A particle in a polyiamond of 24 triangles

·· ·· ▼A ▲B ▼C ▲D ▼E ··
·· ·· ▲F ▼G ▲H ▼I ▲J ▼K
·· ▲L ▼M ▲N ▼O ▲P ▼Q ··
▲R ▼S ▲T ▼U ▲V ▼W ▲X ··

These equilateral triangles of side 1 are joined along their common edges. Bound the lowest eigenvalue λ₁ of the continuum −∇² with hard walls. How fast do the bounds converge?

Bounds are rounded outwards (lower ones down, upper ones up), and the tabulated levels μ are rounded down. Gaps and errors come from the printed numbers.

The area is 6√3, so Faber–Krahn gives λ₁ ≥ 1.748. Along the three lattice directions, chord lengths ℓ are at most (4, 4, 3) in B, G, H, O, U and W; (4, 3, 3) in C, D, F, I, M, N, P and V; (3, 3, 3) in J and Q. Each chord costs at least π²/ℓ², |∇ψ|² is 2/3 of the three squared derivatives' sum, and no triangle, listed or not, has a smaller Σ1/ℓ² than the first, so λ₁ ≥ (2π²/3)(1/16 + 1/16 + 1/9) ≥ 1.553.

Crouzeix–Raviart functions are linear on each triangle and match only at edge midpoints. Their lowest level μ obeys μu = 16u − 4s, where s sums u over the other edges of an edge's two triangles. By Collatz–Wielandt, the largest s/u for any positive u on the 28 inner edges bounds μ from below:

edge | u | s | s/u ≤
AB | 25 | 33 + 55 = 88 | 3.520
BC | 33 | 25 + 55 + 34 = 114 | 3.455
BG | 55 | 25 + 33 + 52 + 82 = 192 | 3.491
CD | 34 | 33 + 27 + 59 = 119 | 3.500
DE | 27 | 34 + 59 = 93 | 3.445
DI | 59 | 34 + 27 + 85 + 61 = 207 | 3.509
FG | 52 | 55 + 46 + 82 = 183 | 3.520
FM | 46 | 52 + 39 + 69 = 160 | 3.479
GH | 82 | 55 + 52 + 85 + 97 = 289 | 3.525
HI | 85 | 59 + 82 + 97 + 61 = 299 | 3.518
HO | 97 | 82 + 85 + 90 + 84 = 341 | 3.516
IJ | 61 | 59 + 85 + 29 + 41 = 214 | 3.509
JK | 29 | 61 + 41 = 102 | 3.518
JQ | 41 | 61 + 29 + 52 = 142 | 3.464
LM | 39 | 46 + 21 + 69 = 136 | 3.488
LS | 21 | 39 + 12 + 20 = 71 | 3.381
MN | 69 | 46 + 39 + 90 + 67 = 242 | 3.508
NO | 90 | 97 + 69 + 67 + 84 = 317 | 3.523
NU | 67 | 69 + 90 + 37 + 40 = 236 | 3.523
OP | 84 | 97 + 90 + 52 + 56 = 295 | 3.512
PQ | 52 | 41 + 84 + 56 = 181 | 3.481
PW | 56 | 84 + 52 + 35 + 26 = 197 | 3.518
RS | 12 | 21 + 20 = 41 | 3.417
ST | 20 | 21 + 12 + 37 = 70 | 3.500
TU | 37 | 67 + 20 + 40 = 127 | 3.433
UV | 40 | 67 + 37 + 35 = 139 | 3.475
VW | 35 | 56 + 40 + 26 = 122 | 3.486
WX | 26 | 56 + 35 = 91 | 3.500

So μ ≥ 16 − 4×289/82 = 78/41, from GH. Liu's bound 1/λ₁ ≤ 1/μ + (0.1893h)² allows for what such functions miss on triangles of side h. With h = 1 it gives λ₁ ≥ 1.781. From above, take a continuous piecewise linear ψ with these values on the lattice with h = 1/2, where dots lie on the wall:

         ·   ·   ·   ·   ·   ·   ·
           ·   3   6   6   3   ·
             ·   9  12   9   ·   ·   ·
           ·  10  17  16  10   3   ·
         ·  10  18  20  16   8   ·
       ·   8  16  20  18  10   ·
     ·   5  11  15  15  10   ·
   ·   2   5   8   9   7   3   ·
 ·   ·   ·   ·   ·   ·   ·   ·   ·

With Σψ² = 4366 and Σψψ′ = 11285 over neighbouring pairs, λ₁ ≤ 32(13098 − 11285)/(13098 + 11285) ≤ 2.380. On finer meshes, the same two methods give:

h | edges | μ | lower | upper | gap/upper | time
1/2 | 128 | 2.13947 | 2.0992 | 2.3725 | 12% | 8 ms
1/4 | 544 | 2.19596 | 2.18521 | 2.27236 | 3.8% | 20 ms
1/8 | 2240 | 2.215788 | 2.21304 | 2.24246 | 1.3% | 40 ms
1/16 | 9088 | 2.2230016 | 2.22231 | 2.23280 | 0.47% | 0.4 s (also bounding λ₂ to λ₅)

Given λ₂ ≥ 4.6 from the last mesh, Lehmann–Goerisch with 1489 quartic functions narrows this to 2.227473 ≤ λ₁ ≤ 2.227511.

Against λ₁ ≈ 2.22749, halving h divides the lower bound's error by 3.03, 2.93 and 2.79 in turn, and the upper bound's by 3.23, 3.00 and 2.82. The widest corner is 300°, where ψ grows as r^(3/5), so the factor should tend to 2^(6/5) = 2.30 rather than 4.